O(3) quantum rotors on the hexagonal diamond lattice

Each site of the infinite hexagonal diamond lattice (puckered honeycomb layers, joined by axial bonds) has a unit vector n with 3 components, whose squared angular momentum L² has levels l(l + 1). A site has 3 layer bonds and 1 axial bond.
H = ½ Σ L_i² − Σ_layer n_i·n_j − Σ_axial n_i·n_j.
Bound the ground-state energy per site, e.

Bounds are rounded outwards (lower ones down, upper ones up). Gaps come from the printed bounds.

Write the coupling as −2n·γn, where the matrix γ has 1/4 on layer bonds and 1/4 on axial bonds. Then −1 ≤ γ ≤ 1, and dropping L² gives e ≥ −2. Next give each bond the share |γ_ij| of its ends' kinetic energy. Its ground state is rotation invariant, and there it is |γ_ij| times the pendulum L² − 4 cos θ, with cos θ = n_i·n_j, which is tridiagonal on the zonal harmonics C_l, since cos θ C_l = ((l + 1)C_(l+1) + l C_(l−1))/(2l + 1). Its off-diagonal entries are negative, so putting any positive numbers in place of the C_l bounds it by the least ratio of a row's value to its C_l. Successive ratios C_l/C_(l−1) = 0.427, 0.218, 0.151, 1, 1, … give at least −1.709. The shares add up to ½ per site, so e ≥ −0.855.

Completing a square gives L_i² ≥ div F_i − F_i² for any tangent field F_i. For a matrix B = b(γ), let F_i be the part of (Bn)_i tangent to the sphere, and s = n_i·(Bn)_i. Then L_i² ≥ 2(B_ii − s) + s² − (Bn)_i², and s² − 2s ≥ −1. What is left of H is a quadratic form in unit vectors, which its extreme eigenvalue bounds, so
e ≥ tr b − 1/2 − ½ max(b² + 4γ),
with the trace taken per site and the maximum over −1 ≤ γ ≤ 1. Closed walks, with steps u = 1/4 and v = 1/4, give tr γ² = 3u² + v² = 1/4, tr γ⁴ = 15u⁴ + 12u²v² + v⁴ = 7/64 and tr γ⁶ = 93u⁶ + 135u⁴v² + 27u²v⁴ + v⁶ = 1/16, while tr γ = tr γ³ = tr γ⁵ = 0.
b = 1.74 − 1.15γ has tr b = 1.74 and b² + 4γ = 3.0276 − 0.002γ + 1.3225γ² ≤ 4.353, so e ≥ −0.937.
b = 2 − 1.16γ − 0.54γ² has tr b = 1.865 and b² + 4γ = 4 − 0.64γ − 0.8144γ² + 1.2528γ³ + 0.2916γ⁴ ≤ 4.091, so e ≥ −0.681.
b = 2.011 − 0.995γ − 0.487γ² − 0.317γ³ has tr b = 1.88925 and b² + 4γ = 4.044121 − 0.00189γ − 0.968689γ² − 0.305844γ³ + 0.867999γ⁴ + 0.308758γ⁵ + 0.100489γ⁶ ≤ 4.045, so e ≥ −0.634.
The spherical model's b = √(4 − 4γ) has tr b ≥ 1.9235 by Gauss quadrature, so e ≥ −0.577, which is the spin-wave energy less 1/2.

From above, independent rotors with |ψ|² = exp(κ cos θ) have ⟨cos θ⟩ = m(κ) = coth κ − 1/κ and energy ¼κm − 2m². At κ = 3.3, m = 0.6997 and e ≤ −0.401. If |ψ|² is the distribution of the directions of correlated Gaussian vectors, the bound is only −0.285.

The table collects the lower bounds, by the degree of b. Gaps to −0.401 are relative to the best trial state's |e|, 0.401.
method | e ≥ | gap | seconds
single bonds | −0.855 | 113% | –
degree 1 | −0.937 | 134% | 0.007
degree 2 | −0.681 | 70% | 0.009
degree 3 | −0.634 | 58% | 0.009
degree 5 | −0.590 | 47% | 0.03
degree 8 | −0.580 | 45% | 0.07
square root | −0.577 | 44% | 0.1
So −0.577 ≤ e ≤ −0.401. Second-order perturbation theory gives −(3/2 × 1 + 1/2 × 1)/6 ≈ −0.333, above a trial state. Spin waves give −2 + 1.924 ≈ −0.08, above a trial state.

With N components, the coupling scaled as N(N − 1), and the better lower bound's gap relative to the size of the upper bound:
N | factor | e ≥ (bonds) | e ≥ (square root) | e ≤ | state | gap
2 | 1/3 | −0.298 | −0.237 | −0.153 | product | 55%
5 | 10/3 | −2.75 | −1.65 | −1.19 | product | 39%
9 | 12 | −9.65 | −5.35 | −4.26 | Gaussian | 26%
16 | 40 | −31.76 | −16.89 | −14.88 | Gaussian | 14%
32 | 496/3 | −130.22 | −67.44 | −63.29 | Gaussian | 6.6%